Weighted cluster bounds for the infinite-U Hubbard model on a chain with four-rings and five sites per cell at n = 1/2

Spin-½ electrons move on an infinite one-dimensional lattice with sites A, B, C, D and E in each cell, and the operators c are projected so that no site is doubly occupied. Each cell's bonds, with the far end's cell offset in brackets, are of four types:
  α: A–B, A–D, B–E, D–E
  β: B–C, C–D
  γ: A–E(1)
  δ: B–D(1), D–B(1)
Coordination numbers are 3 for A and E, 5 for B and D, and 2 for C.

  H = −Σ_bonds t T_ij,

with T_ij = Σ_σ (c†_iσ c_jσ + h.c.) and n_i = n_i↑ + n_i↓. Here t = 1. There are n = 1/2 electrons per site, or 5/2 per cell, and e is the ground-state energy per site. How well do clusters of 2 to 10 sites bound e from below?

Bounds are rounded outwards (lower ones down, upper ones up). Unless stated otherwise, gaps and percentages come from the printed numbers.

Single bonds. First write H as a sum of two-site operators h.
  α, 4 per cell (1 = A, 2 = B): h = −T_12. With N = 0 to 2 electrons the lowest levels are 0, −1 and 0.
  β, 2 per cell (1 = B, 2 = C): the same h as α.
  γ, 1 per cell (1 = A, 2 = E): the same h as α.
  δ, 2 per cell (1 = B, 2 = D): the same h as α.
The minima add, so e ≥ [4 × (−1) + 2 × (−1) − 1 + 2 × (−1)]/5 = −1.8000.

Upper bounds come from trial states. Uncorrelated sites, filled at random, have energy 0. A Fermi sea with one fixed spin direction on each site (a net spin of 0.25 per site) gives e ≤ −0.7701. Matrix-product states of bond dimension 16, 40 and 100 give e ≤ −0.7991, −0.8168 and −0.8232. A gap is the distance from a lower bound to −0.8232, relative to the energy 0.8232 gained over the uncorrelated sites.

Anderson's clusters. Averaging a ground state over the lattice's symmetries keeps its energy and gives equivalent terms equal means. The equivalent sites are A ~ E and B ~ D. So if a cluster operator h has the same total coefficient, for each type of term, as one cell of H − μ Σ n_i, then 5e − 2.5μ = ⟨h⟩, which is at least the lowest level λ of h over all sectors of particle number and Sᶻ. Each bound has its own best μ, and a cluster's means refer to a mixture of the lowest states of h with the right density. Several clusters (I, II, …) may share h, and then their λ add. In equal sharing, each of them counts once for every symmetric copy that it has per cell. The table gives the lower bound on e when each total is shared equally, and when the shares are optimized. Sites are named by position, so B1 is site B of cell 1.
row | sites | shape | bonds | largest sector | equal weights | optimized | gap | seconds
(a) | A0 B0 C0; A0 B0 E1; A0 B0 D1 | path; path; path | 1α 1β; 1α 1γ; 1α 1δ | 6 | −1.2949 | −1.2807 | 56% | <0.1
(b) | A0 B0 E1; B0 C0 D1 | path; path | 1α 1γ; 1β 1δ | 6 | −1.3904 | −1.3904 | 69% | <0.1
(c) | A0 B0 D1 E1; A0 B0 C0 D0 | 4-ring; 4-ring | 2α 1γ 1δ; 2α 2β | 12 | −1.2868 | −1.2728 | 55% | <0.1
(d) | A0 B0 C0 D1 E1 | 4-ring, one dangling site | 2α 1β 1γ 1δ | 30 | −1.1483 | −1.1304 | 37% | <0.1
(e) | A0 B0 C0 D0 B1 E1 | two 4-rings | 3α 2β 1γ 1δ | 90 | −1.0980 | −1.0527 | 28% | 0.1
(f) | A0 B0 C0 D0 B1 D1 E1 | three 4-rings | 4α 2β 1γ 2δ | 210 | −0.9920 | −0.9881 | 20% | 0.2
(g) | A0 B0 C0 D0 B1 C1 D1 E1 | four 4-rings | 4α 4β 1γ 2δ | 560 | −0.9679 | −0.9679 | 18% | 0.1
(h) | A0 B0 C0 D0 E0 B1 C1 D1 E1 | six 4-rings | 6α 4β 1γ 2δ | 1680 | −0.9352 | −0.9256 | 12% | 1
(i) | A0 B0 D0 A1 B1 C1 D1 E1 B2 | five 4-rings, one dangling site | 6α 2β 1γ 3δ | 1680 | −0.9373 | −0.9170 | 11% | 3
(j) | A0 B0 C0 D0 E0 A1 B1 C1 D1 E1 | eight 4-rings | 8α 4β 1γ 2δ | 4200 | −0.9269 | −0.9059 | 10% | 2
(k) | A0 B0 D0 A1 B1 C1 D1 E1 B2 D2 | five 4-rings, two dangling sites | 6α 2β 1γ 4δ | 4200 | −0.9294 | −0.9085 | 10% | 8
Optimized, (h) with 9 sites beats every equal-weight row. At equal size, optimized (i) beats (h) despite having fewer bonds.

Number the sites as listed, from 1. Row (a) has bonds α 12, β 23 in I, α 12, γ 13 in II and α 12, δ 23 in III. Its optimized weights, at μ = 0, round to
  h on I = −1.6 T_12 − 2 T_23.
  h on II = −0.8 T_12 − T_13.
  h on III = −1.6 T_12 − 2 T_23.
With 0, 1, 2, … electrons the lowest levels are about 0.00, −2.561, −2.561, 0.00 on I; 0.00, −1.281, −1.281, 0.00 on II; 0.00, −2.561, −2.561, 0.00 on III. The proved minima give e ≥ [−2.5613 − 1.2807 − 2.5613]/5 ≥ −1.2807.

Row (d) has bonds α 12 45, β 23, γ 15, δ 24. Its optimized weights, at μ = 0.14, round to
  h = −3.15 T_12 − 0.85 T_45 − 2 T_23 − T_15 − 2 T_24 − 0.07 n_1 − 0.21 n_5 − 0.1 n_2 − 0.18 n_4 − 0.14 n_3.
The levels are about 0.00, −4.50, −5.999, −6.004, −4.98, −0.70. The proved minimum gives e ≥ [−6.0037 + 0.14 × 2.5]/5 ≥ −1.1308. A separate certificate, not shown, has less rounded coefficients, and its own minimum over all particle numbers gives −1.1304.

Row (e) has bonds α 12 14 56, β 23 34, γ 16, δ 45. Its optimized weights, at μ = 0.08, round to
  h = −1.16 T_12 − 2.61 T_14 − 0.23 T_56 − 0.24 T_23 − 1.76 T_34 − T_16 − 2 T_45 − 0.17 n_1 + 0.01 n_6 − 0.1 n_4 − 0.06 n_5 − 0.08 n_3.
The levels are about 0.00, −4.05, −5.463, −5.463, −5.38, −4.23, −0.40. The proved minimum gives e ≥ [−5.4633 + 0.08 × 2.5]/5 ≥ −1.0527.

Row (i) has bonds α 12 13 45 47 58 78, β 56 67, γ 18, δ 27 35 79. In its certificate, at μ = 0.18, h is the sum over rows of the coefficient times the average of the operators.
operators | equal share | mean at equal shares (uncertified) | optimized coefficient, rounded
T_ij on α bonds, total −4:
  T_12 | 1/6 | 0.54 | −0.42
  T_13 | 1/6 | 0.53 | −0.37
  T_45 | 1/6 | 0.52 | −0.4
  T_47 | 1/6 | 0.51 | −0.69
  T_58 | 1/6 | 0.42 | −0.83
  T_78 | 1/6 | 0.32 | −1.29
T_ij on β bonds, total −2:
  T_56 | 1/2 | 0.61 | −0.75
  T_67 | 1/2 | 0.56 | −1.25
T_ij on δ bonds, total −2:
  T_27 | 1/3 | 0.41 | −0.91
  T_35 | 1/3 | 0.49 | −0.43
  T_79 | 1/3 | 0.56 | −0.66
n_i on A and E, total −0.36:
  n_1 | 1/3 | 0.52 | 0.04
  n_4 | 1/3 | 0.46 | −0.17
  n_8 | 1/3 | 0.47 | −0.23
n_i on B and D, total −0.36:
  n_2 | 1/5 | 0.59 | 0.03
  n_3 | 1/5 | 0.54 | 0.01
  n_5 | 1/5 | 0.49 | −0.15
  n_7 | 1/5 | 0.49 | −0.19
  n_9 | 1/5 | 0.49 | −0.06
The terms that leave no choice add −T_18 − 0.18 n_6.
The levels are about 0.00, −2.77, −4.40, −4.82, −5.035, −5.035, −4.98, −4.43, −3.35, −0.90. The proved minimum gives e ≥ [−5.0351 + 0.18 × 2.5]/5 ≥ −0.9171. A separate certificate with less rounded coefficients gives −0.9170. Equal weights let ⟨T_12⟩ exceed ⟨T_78⟩ by 0.22, and the optimum brings both to about 0.46.

Reweighting (i) gains 0.0203, or 18% of its gap at equal weights. By the unrounded bounds of separate runs, reweighting only T_ij gives 84% of that gain and only n_i gives 9%.

The gap 0.0938 of (i) splits among the terms of H by the difference of their uncertified means:
term | coefficient per site | mean in the bound | in the best trial state | part of the gap
T_ij on α bonds | −0.8 | 0.459 | 0.452 | 0.006
T_ij on β bonds | −0.4 | 0.575 | 0.565 | 0.004
T_ij on γ bonds | −0.2 | 0.650 | 0.562 | 0.018
T_ij on δ bonds | −0.4 | 0.474 | 0.309 | 0.066

Result: −0.9059 ≤ e ≤ −0.8232, a gap of 10%. The lower bound comes from row (j), by a separate certificate that is not shown. The best mean-field energy found, −0.7701, is too high by 0.0531 to 0.1358.